The first gap of a non-separable three-dimensional optical lattice, without searching the zone

An atom in the infinite continuum has H = −(∂x² + ∂y² + ∂z²) + V, of period 2π in each coordinate, with

V = −2.5 C₁ − 2 C₂ − 1.5 C₃ + 0.6 C₄ + 0.3 C₅ − 0.8 C₆ − C₇
C₁ = cos x
C₂ = cos y
C₃ = cos z
C₄ = cos 2y
C₅ = cos y cos z
C₆ = cos x cos 2y
C₇ = cos x cos y cos z

All quantities are dimensionless, and Eₙ(k) is the nth Bloch level. Bound Δ = min E₂(k) − max E₁(k).

Bounds are rounded outwards (lower ones down, upper ones up). Percentages and bounds on Δ come from the printed numbers.

First compare with separable potentials. For factors in [−1, 1], a product falls short of 1 by at most the sum of their shortfalls, and is at most the mean of their squares. Both bounds are exact at the origin:

−1 + cos y + cos z ≤ C₅ ≤ 1/2 + (1/4) cos 2y + (1/4) cos 2z
−1 + cos x + cos 2y ≤ C₆ ≤ 1/2 + (1/4) cos 2x + (1/4) cos 4y
−2 + cos x + cos y + cos z ≤ C₇ ≤ 1/2 + (1/6) cos 2x + (1/6) cos 2y + (1/6) cos 2z
V ≥ V₋ = −1.2 − 2.5 cos x − (11/30) cos 2x − 1.7 cos y + (13/30) cos 2y − 0.2 cos 4y − 1.2 cos z − (1/6) cos 2z
V ≤ V₊ = 2.95 − 4.3 cos x − 3 cos y − 0.125 cos 2y − 2.5 cos z + 0.075 cos 2z

Their bands are sums of one-dimensional bands, whose edges are periodic or antiperiodic levels. Leaving out the constants:

axis | V₋: band 1 starts above | V₋: band 2 starts above | V₊: band 1 ends below
x | −1.596 | 0.591 | −2.899
y | −0.748 | 0.453 | −1.892
z | −0.545 | 0.666 | −1.420

So E₁ ≤ 2.95 − 2.899 − 1.892 − 1.42 = −3.261 and, exciting along y, E₂ ≥ −1.2 − 1.596 + 0.453 − 0.545 = −2.888. That proves Δ ≥ 0.373.

Next put walls at x, y, z = ±π. Every Bloch state is allowed by free (Neumann) walls, and every state within hard (Dirichlet) walls obeys any Bloch condition. So at all k, E₂ is at least the second free level N₂, and E₁ at most the first hard level D₁. The box's states separate by parity. Term by term V ≥ −(2.5×1 + 2×1 + 1.5×1 + 0.6×1 + 0.3×1 + 0.8×1 + 1×1) = −8.7, and subdividing the cell proves V ≥ v = −6.91.

The factor cosⁿ(x/2) vanishes on the walls, and has ⟨−∂x²⟩ = n²/(8n − 4) and ⟨cos hx⟩ = n!²/[(n − h)!(n + h)!]. The product with n = 4, 4 and 3 has kinetic energy 4/7 + 4/7 + 9/20, and ⟨C₁⟩ = 4/5, ⟨C₂⟩ = 4/5, ⟨C₃⟩ = 3/4, ⟨C₄⟩ = 2/5, ⟨C₅⟩ = 3/5, ⟨C₆⟩ = 8/25 and ⟨C₇⟩ = 12/25. So D₁ ≤ −3.448, which with the bound from V₋ gives Δ ≥ 0.56.

N₂ is the least of the second all-even free level and the other parities' lowest ones.

In large bases of sines and cosines, Ritz's method and a Schur complement, with V ≥ −6.91 on the omitted functions, give:

walls | first function | its energy | lowest level | second level
free | 1 | 0 | [−3.512, −3.511] | [−0.889, −0.888]
free | sin(z/2) | 1 | [−1.93403, −1.93402] | –
free | sin(y/2) | 1.25 | [−1.650, −1.649] | –
free | sin(x/2) | 1.5 | [−1.256, −1.255] | –
free | sin(y/2) sin(z/2) | 2.325 | [−0.248, −0.247] | –
free | sin(x/2) sin(z/2) | 2.5 | [0.108, 0.109] | –
free | sin(x/2) sin(y/2) | 2.75 | [0.172, 0.173] | –
free | sin(x/2) sin(y/2) sin(z/2) | 3.95 | [1.506, 1.507] | –
hard | cos(x/2) cos(y/2) cos(z/2) | −2.3 | [−3.50129, −3.50128] | –

So N₂ ≥ −1.93403, from the sin(z/2) level, D₁ ≤ −3.50128, and Δ ≥ 1.56725. Conversely, E₂ ≤ −1.93402 at k = (0, 0, 1/2) and E₁ ≥ −3.50129 at (1/2, 1/2, 1/2), so Δ ≤ 1.56727. Reflected in the walls, a box's states are Bloch states, and here the walls lose nothing within the precision. Smaller bases, with at least one function for each level, fall short of that upper bound on Δ as follows.

kinetic energy up to | free functions | N₂ ≥ | D₁ ≤ | Δ ≥ | relative shortfall | time
1 | 11 | −6.44 | −2.29 | −4.15 | 365% | 82 ms
2.5 | 35 | −4.82 | −2.29 | −2.53 | 261% | 0.5 s
5 | 78 | −2.99 | −3.40 | 0.41 | 74% | 0.1 s
10 | 184 | −1.951 | −3.494 | 1.543 | 1.5% | 0.1 s
20 | 471 | −1.93406 | −3.50123 | 1.56717 | 0.0064% | 0.3 s

Moving one pair of walls to 0 and 2π gives N₂ ≥ −3.511 and D₁ ≤ −1.237 for x; N₂ ≥ −3.509 and D₁ ≤ −1.636 for y; N₂ ≥ −3.506 and D₁ ≤ −1.927 for z. Each of these fails to separate the bands.